Bottom of the lowest band, from local energies, in a body-centred orthorhombic lattice with space group Imm2

A particle in the infinite continuum has H = −∇² + V, where

V = 0.6 C₁ + C₂ − 0.5 C₃
C₁ = cos x cos y
C₂ = cos y cos z
C₃ = cos x sin z

The coordinates are the phases bᵢ·r of the conventional cell's reciprocal basis, so ∇² = ∂x² + 0.75∂y² + 1.25∂z², with energies in units of ħ²b₁²/2m. Reciprocal vectors G = (h, j, l) have integer entries with h + j + l even, and |G|² = h² + 0.75j² + 1.25l². Bound the least energy E₀, which is measured from V's mean.

Bounds and percentage ranges are rounded outwards (lower limits down, upper ones up). Percentages come from the printed numbers.

Term by term V ≥ −(0.6×1 + 1×1 + 0.5×1) = −2.1, and subdividing the cell proves V ≥ v = −1.72. To improve on E₀ ≥ −1.72, write H = (∇ + ∇S)†·(∇ + ∇S) + ε, with S real and periodic. Here ε = V + ∇²S − |∇S|² is the local energy of exp(−S). The first term is nonnegative and annihilates exp(−S), so min ε ≤ E₀ ≤ max ε (Barta).

Build S from C₁, C₂ and C₃. Each symmetrized wave C below has −∇²C = tC, so its coefficient in ∇Cᵢ·∇Cⱼ is that in CᵢCⱼ times (tᵢ + tⱼ − t)/2.

wave | t | size at most
C₁ | 1.75 | 1
C₂ | 2 | 1
C₃ | 2.25 | 1
C₄ = cos y sin z | 2 | 1
C₅ = cos x cos z | 2.25 | 1
C₆ = cos 2y | 3 | 1
C₇ = cos 2x | 4 | 1
C₈ = cos 2z | 5 | 1
C₉ = cos x cos 2y cos z | 5.25 | 1
C₁₀ = cos 2x cos y sin z | 6 | 1
C₁₁ = cos x cos y sin 2z | 6.75 | 1
C₁₂ = cos 2x cos 2y | 7 | 1
C₁₃ = cos 2y cos 2z | 8 | 1
C₁₄ = cos 2x cos 2z | 9 | 1

C₁² = 1/4 + (1/4) C₆ + (1/4) C₇ + (1/4) C₁₂, so |∇C₁|² = 7/16 + (1/16) C₆ − (1/16) C₇ − (7/16) C₁₂
C₁C₂ = (1/2) C₅ + (1/2) C₉, so ∇C₁·∇C₂ = (3/8) C₅ − (3/8) C₉
C₁C₃ = (1/2) C₄ + (1/2) C₁₀, so ∇C₁·∇C₃ = (1/2) C₄ − (1/2) C₁₀
C₂² = 1/4 + (1/4) C₆ + (1/4) C₈ + (1/4) C₁₃, so |∇C₂|² = 1/2 + (1/8) C₆ − (1/8) C₈ − (1/2) C₁₃
C₂C₃ = (1/2) C₁₁, so ∇C₂·∇C₃ = −(5/8) C₁₁
C₃² = 1/4 + (1/4) C₇ − (1/4) C₈ − (1/4) C₁₄, so |∇C₃|² = 9/16 + (1/16) C₇ + (1/16) C₈ + (9/16) C₁₄

For S = s₁C₁ + s₂C₂ + s₃C₃, ε has mean −0.4375 s₁² − 0.5 s₂² − 0.5625 s₃², and its terms include C₁ times 0.6 − 1.75 s₁, C₂ times 1 − 2 s₂ and C₃ times −0.5 − 2.25 s₃.

The coefficients 12/35, 0.5 and −2/9 would make ∇²S cancel V. Tuned for a term-by-term estimate, S = 0.28 C₁ + 0.5 C₂ − 0.22 C₃ gives
ε = −0.186525 + 0.11 C₁ − 0.005 C₃ + 0.0616 C₄ − 0.105 C₅ − 0.03615 C₆ + 0.001875 C₇ + 0.028225 C₈ + 0.105 C₉ − 0.0616 C₁₀ − 0.1375 C₁₁ + 0.0343 C₁₂ + 0.125 C₁₃ − 0.027225 C₁₄.
The waves add up to at most 0.8385 in size, so E₀ ≥ −1.026.

Tuned for the true minimum, S = 0.27 C₁ + 0.39 C₂ − 0.19 C₃ gives
ε = −0.12825 + 0.1275 C₁ + 0.22 C₂ − 0.0725 C₃ + 0.0513 C₄ − 0.078975 C₅ − 0.02356875 C₆ + 0.0023 C₇ + 0.01675625 C₈ + 0.078975 C₉ − 0.0513 C₁₀ − 0.092625 C₁₁ + 0.03189375 C₁₂ + 0.07605 C₁₃ − 0.02030625 C₁₄.
Subdivision proves −0.469 ≤ ε ≤ 0.36 everywhere.

Since min ε is concave in S, it can be maximized numerically, and then proved by subdivision. The listed waves join S in order of their terms' sizes in the last ε above. The shortfall is measured from the upper end of −0.2077 ≤ E₀ ≤ −0.2076, which Ritz's method and a Schur complement give in 679 fully symmetric functions (the ground state is positive, so it has that symmetry).

waves in S | rounded coefficients of C₁, C₂, C₃ | E₀ ≥ | relative shortfall | time
C₁, C₂ and C₃ | 0.27, 0.39, −0.19 | −0.468 | 125% | 78 ms
+ C₅, C₁₁ | 0.31, 0.36, −0.14 | −0.465 | 124% (little gain) | 0.1 s
+ C₄, C₉, C₁₃ | 0.31, 0.46, −0.18 | −0.318 | 53% | 0.2 s
+ C₆, C₇, C₈, C₁₀, C₁₂, C₁₄ | 0.34, 0.47, −0.21 | −0.252 | 21% | 1.2 s
+ 14 more from the previous row's ε | 0.34, 0.48, −0.21 | −0.231 | 11% | 0.7 s

The dual of the first row minimizes the energy over densities subject only to the uncertainty relation ⟨−∇²⟩ ≥ (49/64) ⟨C₁⟩²/⟨7/16 + (1/16) C₆ − (1/16) C₇ − (7/16) C₁₂⟩ and those for other mixtures of C₁, C₂ and C₃. These means are uncertified:

mean of | relaxed density | ground state
C₁ | −0.42 | −0.20
C₂ | −0.39 | −0.25
C₃ | 0.26 | 0.11
−∇² | 0.31 | 0.21

Second-order perturbation theory gives −0.6²×(1/4)/1.75 − 1²×(1/4)/2 − 0.5²×(1/4)/2.25 ≈ −0.2042, which is provably too high, by 1.6% to 1.7% of |E₀|.